Handy–Bessis bounds for the well 0.1x⁸ − 0.1x⁶ + 2x⁴ + 2x²

A particle on the whole line has H = p² + V, with V = 0.1x⁸ − 0.1x⁶ + 2x⁴ + 2x² and ħ = 2m = 1. Bound the lowest level, E₀.

Bounds, including derived ones, are rounded outwards (lower ones down, upper ones up). Widths come from the printed numbers.

The lowest state has no node, so μₜ = ∫xᵗψ dx are the moments of a positive measure. For a test function h, (H − E)h = R with
  R = −h″ + (0.1x⁸ − 0.1x⁶ + 2x⁴ + 2x² − E)h.
At E = E₀, ∫Rψ dx = 0. Taking h = xᵗ for even t gives
  0.1μₜ₊₈ − 0.1μₜ₊₆ + 2μₜ₊₄ + 2μₜ₊₂ − Eμₜ − t(t − 1)μₜ₋₂ = 0
With μ₀ = 1, in terms of E, μ₂, μ₄ and μ₆,
  μ₈ = 10E − 20μ₂ − 20μ₄ + μ₆
  μ₁₀ = 20 + 10E − 20μ₂ + 10Eμ₂ − 40μ₄ − 19μ₆
  μ₁₂ = 20 − 190E + 500μ₂ + 10Eμ₂ + 360μ₄ + 10Eμ₄ − 59μ₆
  μ₁₄ = −380 − 590E + 1300μ₂ − 190Eμ₂ + 1860μ₄ + 10Eμ₄ + 301μ₆ + 10Eμ₆
  μ₁₆ = −1180 + 3010E + 100E² − 8300μ₂ − 790Eμ₂ − 4540μ₄ − 390Eμ₄ + 2421μ₆ + 20Eμ₆

Their Hankel matrix must be positive. For instance,
  μ₄μ₈ − μ₆² = 10Eμ₄ − 20μ₂μ₄ − 20μ₄² + μ₄μ₆ − μ₆² ≥ 0
  μ₆μ₁₀ − μ₈² = −100E² + 400Eμ₂ + 400Eμ₄ + 20μ₆ − 10Eμ₆ − 400μ₂² − 800μ₂μ₄ + 20μ₂μ₆ + 10Eμ₂μ₆ − 400μ₄² − 20μ₆² ≥ 0
Where that fails, some h has R > 0, which the integral above forbids at E₀. At E = 1.3,
  h = x⁴ − 4x² + 6
  h″ = 12x² − 8
  R = 0.1x¹² − 0.5x¹⁰ + 3x⁸ − 6.6x⁶ + 2.7x⁴ + 5.2x² + 0.2
R is positive, with minimum 0.20 at x = 0. As h > 0 too, the local energy E + R/h exceeds E, and E₀ > 1.3 (Barta).
At E = 1.95,
  h = x⁶ − 7.5x⁴ + 21.6x² − 22.3
  h″ = 30x⁴ − 90x² + 43.2
  R = 0.1x¹⁴ − 0.85x¹² + 4.91x¹⁰ − 17.39x⁸ + 28.48x⁶ − 16.775x⁴ + 3.28x² + 0.285
R is positive, with minimum 0.28 at x = 0. Here h changes sign at x ≈ ±1.53. Kept only where h < 0, so that hR < 0, the test function is a trial state of energy below E, so E₀ < 1.95.
The table has the best bounds found as more moments are used, each with an exactly checked h. Diagonalization guides the search for E. The interval's width is relative to the first excitation energy, E₁ − E₀ ≈ 4.30.

moments up to | largest parity block | E₀ | width | seconds
x⁸ | 3 | ≥ −0.1 | — | 0.03
x¹⁰ | 3 | ≥ −0.1 | — | 0.04
x¹² | 4 | ≥ 1.47 | — | 0.04
x¹⁴ | 4 | [1.47, 1.93] | 0.11 | 0.04
x¹⁶ | 5 | [1.824, 1.93] | 0.025 | 0.05
x²⁰ | 6 | [1.837, 1.865] | 0.0065 | 0.06
x²⁴ | 7 | [1.8560, 1.85819] | 5.1×10⁻⁴ | 0.07
x²⁸ | 8 | [1.857829, 1.857884] | 1.3×10⁻⁵ | 0.1
x³² | 9 | [1.8578560, 1.857874] | 4.2×10⁻⁶ | 0.1
x⁴⁰ | 11 | [1.85786042, 1.85786045] | 7.0×10⁻⁹ | 0.2

Any positive factor may multiply both the measure and the test function, which changes the recursion. With moments up to x¹⁴, and factors scaled to the diagonalized state's size:

factor | E₀ | width
exp(−0.4x²) | [1.80, 1.97] | 0.040
exp(−x²) | [1.837, 1.875] | 0.0088
exp(−3x²) | [−9.4, 2.4] | 2.7
exp(−0.3x⁴) | [−64.4, 2.9] | 16
exp(−x⁴) | ≤ 2.4 | —
exp(−2x⁴) | ≤ 2.7 | —

With the factor exp(−x²),
  R = −h″ + 4xh′ + (0.1x⁸ − 0.1x⁶ + 2x⁴ − 2x² + 2 − E)h
  0.1μₜ₊₈ − 0.1μₜ₊₆ + 2μₜ₊₄ − 2μₜ₊₂ + [2(2t + 1) − E]μₜ − t(t − 1)μₜ₋₂ = 0
At E = 1.83,
  h = x⁶ − 8x⁴ + 5x² + 60
  h′ = 6x⁵ − 32x³ + 10x
  h″ = 30x⁴ − 96x² + 10
  R = 0.1x¹⁴ − 0.9x¹² + 3.3x¹⁰ − 12.5x⁸ + 44.17x⁶ − 49.36x⁴ + 16.85x² + 0.2
R is positive, with minimum 0.20 at x = 0. Also h > 0, so E₀ > 1.83.
At E = 1.88,
  h = x⁴ − 0.5x² − 8
  h′ = 4x³ − x
  h″ = 12x² − 1
  R = 0.1x¹² − 0.15x¹⁰ + 1.25x⁸ − 2.2x⁶ + 1.12x⁴ − 0.06x² + 0.04
R is positive, with minimum 0.039 at x ≈ ±0.171. Here h changes sign at x ≈ ±1.76, so E₀ < 1.88.

moments up to | E₀ with this factor | width | seconds
x⁸ | ≥ 1.49 | — | 0.02
x¹⁰ | [1.62, 2.5] | 0.20 | 0.03
x¹² | [1.62, 1.875] | 0.059 | 0.04
x¹⁴ | [1.837, 1.875] | 0.0088 | 0.04
x¹⁶ | [1.8571, 1.869] | 0.0028 | 0.04
x²⁰ | [1.85739, 1.85794] | 1.3×10⁻⁴ | 0.06
x²⁴ | [1.857853, 1.85792] | 1.6×10⁻⁵ | 0.07
x²⁸ | [1.857855, 1.8578610] | 1.4×10⁻⁶ | 0.08
x³² | [1.85786037, 1.85786091] | 1.3×10⁻⁷ | 0.09

Together, these bounds put E₀ in [1.85786042, 1.85786045]. E₀ is concave in the coefficient of x² in V, with slope ⟨x²⟩. The same method gives E₀ ≥ 1.7636683 at 1.6 and E₀ ≥ 1.948891 at 2.4. The chords to E₀ ≤ 1.85786045 at 2 put ⟨x²⟩ in [0.2275, 0.2355], and diagonalization gives 0.2314.

Perturbation theory about the oscillator 4x², whose lowest state is exp(−x²), multiplies that state by 1 + h₁ + h₂ + …, with
  h₁ = (275x² − 670x⁴ − 16x⁶ − 16x⁸)/5120
  h₂ = (228265800x² + 154824075x⁴ + 60281340x⁶ + 62089860x⁸ + 6101088x¹⁰ + 2618560x¹² + 115200x¹⁴ + 26880x¹⁶)/5505024000
Its partial sums, of the terms as rounded, compare with the best bounds on E₀ as follows.

order | energy term | sum | (sum − nearer bound)/(E₁ − E₀)
0 and 1 | 969/512 ≈ 1.8926 | 1.8926 | 0.0081
2 | ≈ −0.0829 | 1.8097 | −0.011
3 | ≈ 0.1926 | 2.0023 | 0.034
4 | ≈ −0.9923 | 1.0100 | −0.20
5 | ≈ 10.2575 | 11.2675 | 2.2
6 | ≈ −196.4930 | −185.2255 | −44

Let E* be the lowest level for odd states. With test functions x exp(−x²) h,
  R = −h″ + (4x − 2x⁻¹)h′ + (0.1x⁸ − 0.1x⁶ + 2x⁴ − 2x² + 6 − E)h
  0.1μₜ₊₈ − 0.1μₜ₊₆ + 2μₜ₊₄ − 2μₜ₊₂ + [2(2t + 3) − E]μₜ − t(t + 1)μₜ₋₂ = 0
  μ₈ = −60 + 10E + 20μ₂ − 20μ₄ + μ₆
  μ₁₀ = 10E − 120μ₂ + 10Eμ₂ − 19μ₆
  μ₁₂ = 1200 − 190E − 320μ₂ + 10Eμ₂ + 180μ₄ + 10Eμ₄ − 19μ₆
At E = 6.11,
  h = x⁶ − 6.6x⁴ − 1.2x² + 56
  h′ = 6x⁵ − 26.4x³ − 2.4x
  h″ = 30x⁴ − 79.2x² − 2.4
  R = 0.1x¹⁴ − 0.76x¹² + 2.54x¹⁰ − 9.48x⁸ + 29.09x⁶ − 32.474x⁴ + 10.532x² + 1.04
R is positive, with minimum 0.32 at x ≈ ±0.923. Also h > 0, so E* > 6.11.
At E = 6.4,
  h = x⁴ + 0.6x² − 10
  h′ = 4x³ + 1.2x
  h″ = 12x² + 1.2
  R = 0.1x¹² − 0.04x¹⁰ + 0.94x⁸ + 0.2x⁶ − 5.6x⁴ + 4.56x² + 0.4
R is positive, with minimum 0.29 at x ≈ ±1.11. Here h changes sign at x ≈ ±1.70, so E* < 6.4.
Moments up to x³² put E* in [6.1608367, 6.1608396], and E* − E₀ in [4.30297625, 4.30297918].